A conformal image of the disc, of degree 7

The region is the image of |z| < 1 under f = z + z²/2 + z³/4 + 3z⁴/16 + 3z⁵/20 + z⁶/8 + z⁷/14. Bound the lowest eigenvalue λ of the continuum −∇² with a hard wall.

Bounds are rounded outwards (lower ones down, upper ones up). Gaps and percentages come from the printed bounds.

Here f′ = 1 + z + 3z²/4 + 3z³/4 + 3z⁴/4 + 3z⁵/4 + z⁶/2. As (1 − z)f′ = 1 − z²/4 − z⁶/4 − z⁷/2 has a positive real part, f is close-to-convex and so one-to-one (Kaplan). Pulled back to the disc, with z = r exp(iθ), the problem is −∇²ψ = λ|f′|²ψ. The area is π(1 + 1/2 + 3/16 + 9/64 + 9/80 + 3/32 + 1/28) ≤ 2.07009π, so with j = 2.4048255…, Faber–Krahn gives λ ≥ j²/2.07009 ≥ 2.793. The trial state 1 − r² gives λ ≤ 1/(1/6 + 1/24 + 3/320 + 3/640 + 3/1120 + 3/1792 + 1/2016) ≤ 4.401. The torsion function solves −∇²w₁ = |f′|² term by term:

source | term of w₁ | ∫source×w₁/π
1 | (1 − r²)/4 | 523/2688
r² | (1 − r⁴)/16 | 0.068879
9r⁴/16 | (1 − r⁶)/64 | 0.020128
9r⁶/16 | 9(1 − r⁸)/1024 | 0.012404
9r⁸/16 | 9(1 − r¹⁰)/1600 | 0.008435
9r¹⁰/16 | (1 − r¹²)/256 | 0.006118
r¹²/4 | (1 − r¹⁴)/784 | 0.002065
2r × cos θ | (r − r³)/4 × cos θ | 199/2688
3r³/2 × cos θ | (r − r⁵)/16 × cos θ | 0.029023
9r⁵/8 × cos θ | 3(r − r⁷)/128 × cos θ | 0.013471
9r⁷/8 × cos θ | 9(r − r⁹)/640 × cos θ | 0.009190
9r⁹/8 × cos θ | 3(r − r¹¹)/320 × cos θ | 0.006682
3r¹¹/4 × cos θ | (r − r¹³)/224 × cos θ | 0.003388
3r²/2 × cos 2θ | (r² − r⁴)/8 × cos 2θ | 0.017355
3r⁴/2 × cos 2θ | 3(r² − r⁶)/64 × cos 2θ | 0.010781
9r⁶/8 × cos 2θ | 3(r² − r⁸)/160 × cos 2θ | 0.005529
9r⁸/8 × cos 2θ | 3(r² − r¹⁰)/256 × cos 2θ | 0.004026
3r¹⁰/4 × cos 2θ | 3(r² − r¹²)/560 × cos 2θ | 0.002044
3r³/2 × cos 3θ | 3(r³ − r⁵)/32 × cos 3θ | 0.007743
3r⁵/2 × cos 3θ | 3(r³ − r⁷)/80 × cos 3θ | 0.005276
9r⁷/8 × cos 3θ | (r³ − r⁹)/64 × cos 3θ | 0.002874
3r⁹/4 × cos 3θ | 3(r³ − r¹¹)/448 × cos 3θ | 0.001456
3r⁴/2 × cos 4θ | 3(r⁴ − r⁶)/40 × cos 4θ | 0.003717
3r⁶/2 × cos 4θ | (r⁴ − r⁸)/32 × cos 4θ | 0.002688
3r⁸/4 × cos 4θ | (r⁴ − r¹⁰)/112 × cos 4θ | 0.001018
3r⁵/2 × cos 5θ | (r⁵ − r⁷)/16 × cos 5θ | 3/1792
r⁷ × cos 5θ | (r⁵ − r⁹)/56 × cos 5θ | 0.000841
r⁶ × cos 6θ | (r⁶ − r⁸)/28 × cos 6θ | 1/3136

The last column adds up to m₁ ≤ 0.51573. The disc with the same torsional rigidity πm₁ has a lower level (Kohler-Jobin), so λ ≥ j²/√(8m₁) ≥ 2.8471. Iterate −∇²wₙ₊₁ = |f′|²wₙ exactly, with mₙ = ∫|f′|²wₙ/π and m₀ = area/π. Then wₙ has the energy m₂ₙ₋₁/m₂ₙ, an upper bound, and the variance m₂ₙ₋₂/m₂ₙ − (m₂ₙ₋₁/m₂ₙ)². From below, Payne–Rayner's (∫ψ)² ≥ (4π/λ)∫ψ² gives λ²ⁿ⁺¹ ≥ 4/m₂ₙ, and Temple can use λ₂ ≥ 5.58, twice Faber–Krahn's bound (Krahn–Szegő).

n | m₂ₙ₋₁ | m₂ₙ | variance | Payne–Rayner | Temple | upper | Temple's gap/upper | time so far
1 | 0.51572244 | 0.17275294 | 3.071 | 2.8502 | 1.801 | 2.9854 | 40% | 4 ms
2 | 0.059767228 | 0.020787837 | 0.044 | 2.8631 | 2.858 | 2.8752 | 0.60% | 30 ms
3 | 0.0072373774 | 0.0025202015 | 0.00156 | 2.8657 | 2.87116 | 2.871746 | 0.020% | 0.1 s

The best mixtures of the first two, three and four iterates put λ in [2.8643, 2.8722], [2.871588, 2.871614] and [2.871610, 2.871611]. Against the last upper bound, Faber–Krahn is 2.7% too low, and Kohler-Jobin 0.85%.